The order of the levels of a one-electron model of Cn⁵⁺

In the continuum in three dimensions, H = −½∇² + V(r) in atomic units, with V(r) = −(6 + 106/(1 + 5.1(e^(1.4r) − 1)))/r. The parameters are round model values. A level's label starts with its number of radial nodes plus ℓ + 1. In what order do the bound levels come, as 107 spin-½ particles fill them, and how short a proof does each step have?

Bounds are rounded outwards (lower ones down, upper ones up), and each staircase's heights away from the curve that it bounds, sometimes with an extra margin. Gaps between levels come from the printed numbers.

At a fixed energy ε, w = √r times the radial function obeys w″ = Qw in the variable ln r, with Q = (ℓ + ½)² + 2r²(V − ε). By Sturm's theorem its zeros count the sector's levels below ε, and raising Q can only remove zeros. So a staircase above Q can prove that one level is below ε, and a staircase below Q that the next is above. The table lists consecutive levels from a validated integration, leaving out the deepest, with the running number of states. It then gives the gap to the next level, between the middles of their intervals and relative to the lower one's binding energy, a separating ε, and the fewest steps found for the two staircases, with at most 60 each and round radii.

level | E between | states | gap | ε | steps
5s | −23.58 and −23.57 | 62 | 12% | – | none found
5p | −20.68 and −20.67 | 68 | 26% | −18 | 59 + 34
5d | −15.32 and −15.31 | 78 | 45% | −11 | 19 + 15
5f | −8.440 and −8.439 | 92 | 17% | – | none found
6s | −7.008 and −7.007 | 94 | 16% | – | none found
6p | −5.893 and −5.892 | 100 | 33% | −4.9 | 49 + 28
6d | −3.976 and −3.975 | 110 | 38% | −3.2 | 31 + 37
7s | −2.467 and −2.466 | 112 | 15% | – | none found
7p | −2.092 and −2.091 | 118 | 7.7% | – | none found
6f | −1.931 and −1.930 | 132 | – | – | –
In this model the 107 particles leave three places free in 6d.

One of these pairs of staircases is written out below. On a step of height ±k², let a be k times its length in ln r. Then y = w′/w becomes k(y + k tanh a)/(k + y tanh a) for +k², and k(y − k tan a)/(k + y tan a) for −k². A finite first step starts w at y = k, and the last step adds a zero if it's entered with y < −k. A wall is an infinitely high step, which starts w at zero or ends the count. Each row gives the radius where a step ends, its height (proved in interval arithmetic), a, the new y and the zeros so far. The proof itself uses unrounded a and y.

For 5d < −11, Q = 6.25 − 12r + 22r² − 2120r/(51e^(1.4r) − 41), and a staircase above Q must give at least three zeros:
r | height | a | y | zeros
0.0225 | 6.3 | – | 2.510 | 0
0.034 | 1.9 | 0.5691 | 1.662 | 0
0.045 | 0.1 | 0.08864 | 1.154 | 0
0.054 | −1.4 | 0.2157 | 0.7370 | 0
0.063 | −2.5 | 0.2437 | 0.3081 | 0
0.071 | −3.5 | 0.2236 | −0.1132 | 0
0.081 | −4.3 | 0.2732 | −0.7051 | 0
0.096 | −5.2 | 0.3874 | −1.872 | 0
0.165 | −6.4 | 1.370 | 5.425 | 1
0.205 | −10.1 | 0.6898 | 1.164 | 1
0.5 | −11.4 | 3.010 | 1.686 | 2
0.59 | −9.7 | 0.5155 | −0.06013 | 2
0.67 | −7.8 | 0.3551 | −1.105 | 2
0.74 | −5.8 | 0.2393 | −1.906 | 2
0.82 | −3.3 | 0.1865 | −2.803 | 2
0.93 | 0.7 | 0.1053 | −4.187 | 2
1.1 | 7.9 | 0.4719 | −8.556 | 2
1.65 | 39 | 2.532 | 6.772 | 3
∞ | wall | – | – | 3

For 5f > −11, Q = 12.25 − 12r + 22r² − 2120r/(51e^(1.4r) − 41), and a staircase below Q must give at most one zero:
r | height | a | y | zeros
0.06 | 2.81 | – | 1.676 | 0
0.08 | 0.85 | 0.2652 | 1.302 | 0
0.098 | −0.59 | 0.1559 | 0.9327 | 0
0.115 | −1.74 | 0.2110 | 0.5646 | 0
0.13 | −2.6 | 0.1977 | 0.2258 | 0
0.15 | −3.57 | 0.2704 | −0.2884 | 0
0.175 | −4.54 | 0.3285 | −1.064 | 0
0.21 | −5.53 | 0.4287 | −2.696 | 0
0.48 | −6.83 | 2.160 | 0.4762 | 1
0.56 | −5.73 | 0.3690 | −0.4174 | 1
0.64 | −4.37 | 0.2791 | −1.078 | 1
0.74 | −2.59 | 0.2336 | −1.739 | 1
0.87 | 0.14 | 0.06056 | −2.387 | 1
1.1 | 4.42 | 0.4932 | −2.962 | 1
∞ | 13.82 | – | k ≈ 3.718 | 1